Local energies for the transverse-field Ising model on a graph of five sites and six bonds

The bonds ⟨ij⟩ are 1–2, 1–3, 2–3, 2–4, 3–4, 4–5. With Pauli matrices, H = Σ J ZᵢZⱼ − Σ h Xᵢ. Enclose the lowest eigenvalue E₀ for
  J = −1; h = 2

Bounds are rounded outwards (lower ones down, upper ones up). Percentages come from the rounded numbers as printed.

No off-diagonal element is positive, so by Perron–Frobenius some ground state is nonnegative and has every symmetry. Up to the site permutation (2 3), and flipping all spins, the amplitudes (with their weights) are ψ₁ on ↑↑↑↑↑ (2), ψ₂ on ↓↑↑↑↑ (2), ψ₃ on ↑↓↑↑↑ (4), ψ₄ on ↑↑↑↓↑ (2), ψ₅ on ↑↑↑↑↓ (2), ψ₆ on ↓↓↑↑↑ (4), ψ₇ on ↓↑↑↓↑ (2), ψ₈ on ↓↑↑↑↓ (2), ψ₉ on ↑↓↓↑↑ (2), ψ₁₀ on ↑↓↑↓↑ (4), ψ₁₁ on ↑↓↑↑↓ (4), ψ₁₂ on ↑↑↑↓↓ (2). The weight w counts the configurations that share an amplitude. H is symmetric for the squared norm Σ wψ², and ⟨H⟩ = Σ wψ(Hψ)/Σ wψ². On the amplitudes, H acts as
  (Hψ)₁ = −6ψ₁ − 2ψ₂ − 4ψ₃ − 2ψ₄ − 2ψ₅
  (Hψ)₂ = −2ψ₁ − 2ψ₂ − 4ψ₆ − 2ψ₇ − 2ψ₈
  (Hψ)₃ = −2ψ₁ − 2ψ₆ − 2ψ₉ − 2ψ₁₀ − 2ψ₁₁
  (Hψ)₄ = −2ψ₁ − 2ψ₇ − 4ψ₁₀ − 2ψ₁₂
  (Hψ)₅ = −2ψ₁ − 4ψ₅ − 2ψ₈ − 4ψ₁₁ − 2ψ₁₂
  (Hψ)₆ = −2ψ₂ − 2ψ₃ − 2ψ₁₀ − 2ψ₁₁ − 2ψ₁₂
  (Hψ)₇ = −2ψ₂ − 2ψ₄ + 4ψ₇ − 2ψ₉ − 4ψ₁₁
  (Hψ)₈ = −2ψ₂ − 2ψ₅ − 2ψ₉ − 4ψ₁₀
  (Hψ)₉ = −4ψ₃ − 2ψ₇ − 2ψ₈ + 2ψ₉ − 2ψ₁₂
  (Hψ)₁₀ = −2ψ₃ − 2ψ₄ − 2ψ₆ − 2ψ₈ + 2ψ₁₀ − 2ψ₁₁
  (Hψ)₁₁ = −2ψ₃ − 2ψ₅ − 2ψ₆ − 2ψ₇ − 2ψ₁₀ + 2ψ₁₁
  (Hψ)₁₂ = −2ψ₄ − 2ψ₅ − 4ψ₆ − 2ψ₉ − 2ψ₁₂
The row sums are −16, −12, −10, −10, −14, −10, −6, −10, −8, −8, −8, −12, so E₀ ≥ −16 (Gershgorin).

For any positive ψ, the lowest level is a weighted average of the entry-by-entry ratios Hψ/ψ, as the overlap of ψ with that nonnegative ground state shows. So the least ratio is a lower bound (Barta), while ⟨H⟩ is an upper bound. ψ = (6, 4, 3, 3, 4, 3, 2, 3, 2, 2, 2, 3) gives Hψ = (−70, −42, −30, −30, −48, −28, −18, −28, −24, −24, −24, −36), with ratios of about −11.67, −10.5, −10, −10, −12, −9.33, −9, −9.33, −12, −12, −12, −12. The least gives E₀ ≥ −12, and ⟨H⟩ = (−840 − 336 − 360 − 180 − 384 − 336 − 72 − 168 − 96 − 192 − 192 − 216)/(72 + 32 + 36 + 18 + 32 + 36 + 8 + 18 + 8 + 16 + 16 + 18) = −1686/155 ≤ −10.8774.

ψ = (18, 10, 8, 8, 13, 7, 5, 8, 6, 6, 6, 9) gives Hψ = (−202, −110, −86, −88, −146, −78, −52, −82, −64, −62, −66, −100), with ratios of about −11.22, −11, −10.75, −11, −11.23, −11.14, −10.4, −10.25, −10.67, −10.33, −11, −11.11. The least gives E₀ ≥ −146/13 ≥ −11.2308, and ⟨H⟩ = (−7272 − 2200 − 2752 − 1408 − 3796 − 2184 − 520 − 1312 − 768 − 1488 − 1584 − 1800)/(648 + 200 + 256 + 128 + 338 + 196 + 50 + 128 + 72 + 144 + 144 + 162) = −4514/411 ≤ −10.9829.

Hence −11.2308 ≤ E₀ ≤ −10.9829, a gap of 5.0% of the trial energy's depth below the best unsymmetrized configuration (at −6). Numerically (uncertified) E₀ ≈ −10.9951, so the lower bound has 95% of the slack.